Lattice gas on the breathing pyrochlore lattice, with V₁, V₂ and W

The infinite breathing pyrochlore lattice has sites (0,0,0), (2,2,0), (2,0,2), (0,2,2), repeated with periods (5,5,0), (5,0,5) and (0,5,5), with metric R² = x² + y² + z². Each site has an occupation n = 0 or 1, and H = Σ V nᵢnⱼ + Σ W nᵢnⱼnₖ, counting each pair once, with couplings labelled by symmetry class. W acts on every image of the equilateral triangle (0,0,0), (2,2,0), (2,0,2) (1 per site).

class | R² | example | pairs per site
1 | 8 | (0,0,0) to (2,2,0) | 3/2
2 | 18 | (−3,−3,0) to (0,0,0) | 3/2

Bound the least energy per site E₀ at each density θ from 0 to 1, for (V₁, V₂, W) = (−3, 1, 1), (5, −2, 2), (3, 2, 1) and (4, −1, −2).

With spatial averages θ = ⟨n⟩, P = ⟨nᵢnⱼ⟩ and T = ⟨nᵢnⱼnₖ⟩, the energy per site is E = (3/2)V₁P₁ + (3/2)V₂P₂ + WT. An inequality that holds in every state of a small cluster can be averaged over all the cluster's symmetry images. That makes it a linear constraint on these moments in any configuration, periodic or not. Below, a, b, c, … are the values on a cluster's sites, in order, and brackets give the classes of their pairs. Coexisting domains of two structures attain the chord between their points (θ, E). Kanamori's method proves a chord to be E₀ by writing E minus the chord as a sum of nonnegative terms.

For (−3, 1, 1), E = −(9/2)P₁ + (3/2)P₂ + T. A search of periodic cells suggests these structures, with moments (θ, P₁, P₂, T):
I: the empty lattice; (0, 0, 0, 0); E = 0
II: particles only at (0,0,0), (2,2,0), (2,0,2), (0,2,2), with periods (10,0,0), (0,10,0), (0,0,10) (16-site cell, space group P-43m); (1/4, 1/4, 0, 1/4); E = −7/8
III: particles only where y ≡ 0 mod 2 (8-site cell, space group P-4m2); (1/2, 1/2, 1/6, 1/2); E = −3/2
IV: vacancies only at (0,0,0), (2,2,0), (2,0,2), (0,2,2), with periods (10,0,0), (0,10,0), (0,0,10) (16-site cell, space group P-43m); (3/4, 3/4, 1/2, 3/4); E = −15/8
V: the full lattice; (1, 1, 1, 1); E = −2

On the equilateral triangle a (0,0,0), b (2,2,0), c (2,0,2) [all pairs in class 1; abc in T], ⟨ab(1−c) + ac(1−b) + bc(1−a)⟩ = 3P₁ − 3T, so L₁ = P₁ − T ≥ 0.
On the sites of L₁, ⟨a(1−b)(1−c) + b(1−a)(1−c) + c(1−a)(1−b)⟩ = 3θ − 6P₁ + 3T, so L₂ = θ − 2P₁ + T ≥ 0.
Chord I–II is exact, as E + (7/2)θ = (5/2)L₁ + (7/2)L₂ + (3/2)P₂ ≥ 0.
On the regular tetrahedron a (0,−3,−3), b (−3,0,−3), c (−3,−3,0), d (0,0,0) [all pairs in class 2], the integer N = a+b+c+d has ⟨N⟩ = 4θ and ⟨N²⟩ = 4θ + 12P₂, so (N−1)(N−2) ≥ 0 gives L₃ = 1 − 4θ + 6P₂ ≥ 0.
Chord II–III is exact, as E − (−(5/2)θ − 1/4) = (5/2)L₁ + (7/2)L₂ + (1/4)L₃ ≥ 0.
On the sites of L₃, N = a+b+c+d has ⟨N⟩ = 4θ and ⟨N²⟩ = 4θ + 12P₂, so (N−2)(N−3) ≥ 0 gives L₄ = 3 − 8θ + 6P₂ ≥ 0.
Chord III–IV is exact, as E − (−(3/2)θ − 3/4) = (5/2)L₁ + (7/2)L₂ + (1/4)L₄ ≥ 0.
On (−3,−3,0), (0,0,0) [in class 2], L₅ = ⟨(1−a)(1−b)⟩ = 1 − 2θ + P₂ ≥ 0.
Chord IV–V is exact, as E − (−(1/2)θ − 3/2) = (5/2)L₁ + (7/2)L₂ + (3/2)L₅ ≥ 0.

So at chemical potential μ the ground state has θ = 1/4 for −7/2 < μ < −5/2, θ = 1/2 for −5/2 < μ < −3/2 and θ = 3/4 for −3/2 < μ < −1/2. A linear program at fixed θ also bounds E₀, starting from the range that the one-site moment leaves each term alone (Fréchet's inequalities). The table gives its bound at the θ of II, III and IV as larger clusters are admitted, and the worst gap there, relative to the 7/8 by which III beats a random arrangement with the same θ, which has E = −5/8.

θ | 1/4 | 1/2 | 3/4 | gap
each term alone (Fréchet) | −9/8 | −9/4 | −19/8 | 86%
plus L on ≤ 3 sites | −7/8 | −7/4 | −15/8 | 29%
plus L on ≤ 4 sites | −7/8 | −3/2 | −15/8 | 0

For (5, −2, 2), E = (15/2)P₁ − 3P₂ + 2T. The candidates are:
I: θ = 0, E = 0
VI: particles only at (0,−3,−3), (−3,0,−3), (−3,−3,0), (0,0,0), with periods (10,0,0), (0,10,0), (0,0,10) (16-site cell, space group P-43m); (1/4, 0, 1/4, 0); E = −3/4
VII: particles only where y ≡ 0, 7 mod 10 (8-site cell, space group P-4m2); (1/2, 1/6, 1/2, 0); E = −1/4
VIII: vacancies only at (0,−3,−3), (−3,0,−3), (−3,−3,0), (0,0,0), with periods (10,0,0), (0,10,0), (0,0,10) (16-site cell, space group P-43m); (3/4, 1/2, 3/4, 1/4); E = 2
V: θ = 1, E = 13/2

On the sites of L₅, L₆ = ⟨a(1−b)⟩ = θ − P₂ ≥ 0.
Chord I–VI is exact, as E + 3θ = 3L₆ + (15/2)P₁ + 2T ≥ 0.
On the regular tetrahedron a (0,0,0), b (2,2,0), c (2,0,2), d (0,2,2) [all pairs in class 1], N = a+b+c+d has ⟨N⟩ = 4θ and ⟨N²⟩ = 4θ + 12P₁, so (N−1)(N−2) ≥ 0 gives L₇ = 1 − 4θ + 6P₁ ≥ 0.
Chord VI–VII is exact, as E − (2θ − 5/4) = 3L₆ + (5/4)L₇ + 2T ≥ 0.
On the sites of L₁, L₈ = ⟨(1−a)(1−b)(1−c)⟩ = 1 − 3θ + 3P₁ − T ≥ 0.
On the regular tetrahedron a (0,0,0), b (2,2,0), c (2,0,2), d (0,2,2), add these lines, whose means follow the arrows:
  a + b + c + d → 4θ
  −2(ab + ac + ad + bc + bd + cd) → −12P₁
  3(abc + abd + acd + bcd) → 12T
Over 2⁴ states the least sum is 0, so L₉ = θ − 3P₁ + 3T ≥ 0.
Chord VII–VIII is exact, as E − (9θ − 19/4) = 3L₆ + (19/4)L₈ + (9/4)L₉ ≥ 0.
Chord VIII–V is exact, as E − (18θ − 23/2) = (27/2)L₂ + 3L₆ + (23/2)L₈ ≥ 0.
So θ = 1/4 for −3 < μ < 2, θ = 1/2 for 2 < μ < 9 and θ = 3/4 for 9 < μ < 18.

For (3, 2, 1), E = (9/2)P₁ + 3P₂ + T. The candidates are:
I: θ = 0, E = 0
IX: particles only where x + y ≡ 4 mod 5 (4-site cell, space group R3m); (1/4, 0, 0, 0); E = 0
X: particles only where z ≡ 0 mod 5 (4-site cell, space group Imm2); (1/2, 1/6, 1/6, 0); E = 5/4
XI: vacancies only where x − z ≡ 3 mod 5 (4-site cell, space group R3m); (3/4, 1/2, 1/2, 1/4); E = 4
V: θ = 1, E = 17/2

Chord I–IX is exact, as E = (9/2)P₁ + 3P₂ + T ≥ 0.
Chord IX–X is exact, as E − (5θ − 5/4) = (1/2)L₃ + (3/4)L₇ + T ≥ 0.
Chord X–XI is exact, as E − (11θ − 17/4) = (1/2)L₄ + (11/4)L₈ + (5/4)L₉ ≥ 0.
Chord XI–V is exact, as E − (18θ − 19/2) = (15/2)L₂ + 3L₅ + (13/2)L₈ ≥ 0.
So θ = 1/4 for 0 < μ < 5, θ = 1/2 for 5 < μ < 11 and θ = 3/4 for 11 < μ < 18.

For (4, −1, −2), E = 6P₁ − (3/2)P₂ − 2T. The candidates are:
I: θ = 0, E = 0
VI: θ = 1/4, E = −3/8
VII: θ = 1/2, E = 1/4
V: θ = 1, E = 5/2

Chord I–VI is exact, as E + (3/2)θ = 2L₁ + (3/2)L₆ + 4P₁ ≥ 0.
On the sites of L₉, add:
  −4(a + b + c + d) → −16θ
  4(ab + ac + ad + bc + bd + cd) → 24P₁
  −3(abc + abd + acd + bcd) → −12T
Over 2⁴ states the least sum is −4, so L₁₀ = 1 − 4θ + 6P₁ − 3T ≥ 0.
Chord VI–VII is exact, as E − ((5/2)θ − 1) = (3/2)L₆ + (1/3)L₇ + (2/3)L₁₀ ≥ 0.
Chord VII–V is exact, as E − ((9/2)θ − 2) = (3/2)L₆ + 2L₈ ≥ 0.
So θ = 1/4 for −3/2 < μ < 5/2 and θ = 1/2 for 5/2 < μ < 9/2.

The searches whose results were kept took 0.4 s.